Quantum bond vibrations in an acyclic C₁₄H₁₆ skeleton

In a Su–Schrieffer–Heeger model without Coulomb terms, 14 π electrons in all, each of spin ½, move on 14 carbon atoms, bonded along 1–2–3–4–5–6–7–8–9, 3–14, 4–13, 5–12, 6–10–11. The one-electron matrix h has −t on each of the 13 bonds, and each t is the coordinate of its own untruncated oscillator, with the potential (t − 1)²/κ and the quantum ω. In units of an unstrained bond's hopping, κ = 0.6 and ω = 0.2. Enclose the ground energy E, counted from the free oscillators' zero-point energy.

Bounds are rounded outwards (lower ones down, upper ones up), and both terms of a bond's energy are rounded so as to lower it. The tables' gaps come from the printed numbers.

At t = 1, det(x + h) = x¹⁴ − 13x¹² + 62x¹⁰ − 137x⁸ + 147x⁶ − 73x⁴ + 15x² − 1. The occupied Hückel levels are −2.269, −1.873, −1.385, −1.192, −0.786, −0.505, −0.359, which before rounding give −16.739. A Lewis structure that doubles 1–2, 3–14, 4–13, 5–12, 6–7, 8–9, 10–11, at t = 1.6, gives E ≤ −7·2.6 = −18.2.

At any geometry the electrons' energy is at least −tr|X|, with X = h − μ, and tr|X| ≤ tr(A + XA⁻¹X)/2 for every matrix A > 0. That is quadratic in the t's, so H lies above a set of softened harmonic oscillators. For μ = 0 and a diagonal A, each atom adds −A/2. A bond gains −ct², with c the mean of 1/A on its two atoms, and its ground energy is −c/(1 − κc) + (ω/2)(√(1 − κc) − 1).
A = 2, as in McClelland's bound, gives E ≥ −14·1 − 13(0.7143 + 0.0164) = −23.4991. Better, take A = 1.5 on the six atoms with one bond, 2.1 on the four atoms with two bonds and 2.4 on the four atoms with three bonds:
three bonds of type 1–2: c = 4/7, 1 − κc = 23/35, energy −0.8696 − 0.019
three bonds of type 1–3: c = 13/24, 1 − κc = 27/40, energy −0.8025 − 0.0179
one bond of type 2–2: c = 10/21, 1 − κc = 5/7, energy −0.6667 − 0.0155
three bonds of type 2–3: c = 25/56, 1 − κc = 41/56, energy −0.6098 − 0.0145
three bonds of type 3–3: c = 5/12, 1 − κc = 3/4, energy −0.5556 − 0.0134
So E ≥ −(6·1.5 + 4·2.1 + 4·2.4)/2 − 3·0.8886 − 3·0.8204 − 1·0.6822 − 3·0.6243 − 3·0.569 = −22.8891.

From above, relaxing the bonds to t = 1 + κp, with p the bond order, moves the levels to −2.99, −2.55, −1.97, −1.76, −1.27, −0.89, −0.66, at an elastic cost of 3.759. From the unrounded levels, that determinant gives E ≤ −20.417, and mixing in states with one phonon and one electron–hole pair gives E ≤ −20.472 (20 ms). The unrounded levels' HOMO–LUMO gap goes from 0.718 to 1.324. The tables give upper minus lower bound relative to the upper bound's gain over Hückel, here 3.733. The choice A = |X|, with μ at the Fermi level, makes the inequality exact at one geometry. At the relaxed one its diagonal is 1.46, 1.88, 2.14, 2.13, 2.14, 2.05, 1.70, 1.92, 1.39, 1.89, 1.44, 1.33, 1.36, 1.34. The first two rows are worked above, and each later bound is a separate certificate with a full matrix A.
A | E ≥ | gap
a number | −23.4991 | 81%
by number of bonds | −22.8891 | 65%
|X| with every t ≈ 1.38 | −21.297 | 22%
|X| at the relaxed geometry | −20.729 | 6.9%
optimized (20 ms) | −20.724 | 6.8%

At the relaxed geometry the comparison potential touches the true one and is convex, so for classical nuclei that geometry is the global minimum (to 10⁻⁶ in energy). The optimized A leaves frequencies of 0.65, 0.69, 0.70, 0.71, 0.72, 0.74, 0.76, 0.80, 0.83, 0.83, 0.84, 0.86, 0.87 times ω. Against the determinant it loses 0.307, 1.5% of that in the potential's minimum and 98.5% in zero-point energy, while the phonon admixture gains 0.055. Uncertified:
bonds | Hückel p | relaxed t | mean t in the lower bound
1–2 | 0.91 | 1.56 | 1.55
2–3 | 0.41 | 1.21 | 1.21
3–4, 4–5 | 0.38 | 1.19 | 1.20
3–14 | 0.83 | 1.53 | 1.52
4–13 | 0.84 | 1.53 | 1.52
5–6 | 0.40 | 1.21 | 1.21
5–12 | 0.82 | 1.52 | 1.51
6–7 | 0.72 | 1.48 | 1.45
6–10 | 0.44 | 1.22 | 1.23
7–8 | 0.51 | 1.25 | 1.26
8–9 | 0.86 | 1.54 | 1.53
10–11 | 0.89 | 1.55 | 1.54

one change | range of relaxed t | E ≥, relaxed A | E ≥, optimized A | E ≤ | gap
ω = 0.03 | as above | −20.465 | −20.465 | −20.426 | 1.1%
ω = 0.3 | as above | −20.884 | −20.873 | −20.497 | 10%
ω = 0.5 | as above | −21.195 | −21.166 | −20.542 | 16%
ω = 1 | as above | −21.972 | −21.867 | −20.634 | 32%
κ = 0.1 | 1.04 to 1.09 | −17.407 | −17.407 | −17.352 | 9.0%
κ = 0.2 | 1.07 to 1.18 | −18.073 | −18.072 | −17.969 | 8.4%
κ = 0.3 | 1.10 to 1.28 | −18.738 | −18.735 | −18.590 | 7.8%
κ = 1.2 | 1.33 to 2.15 | −24.725 | −24.717 | −24.322 | 5.2%
κ = 1.5 | 1.39 to 2.44 | −26.736 | −26.728 | −26.282 | 4.7%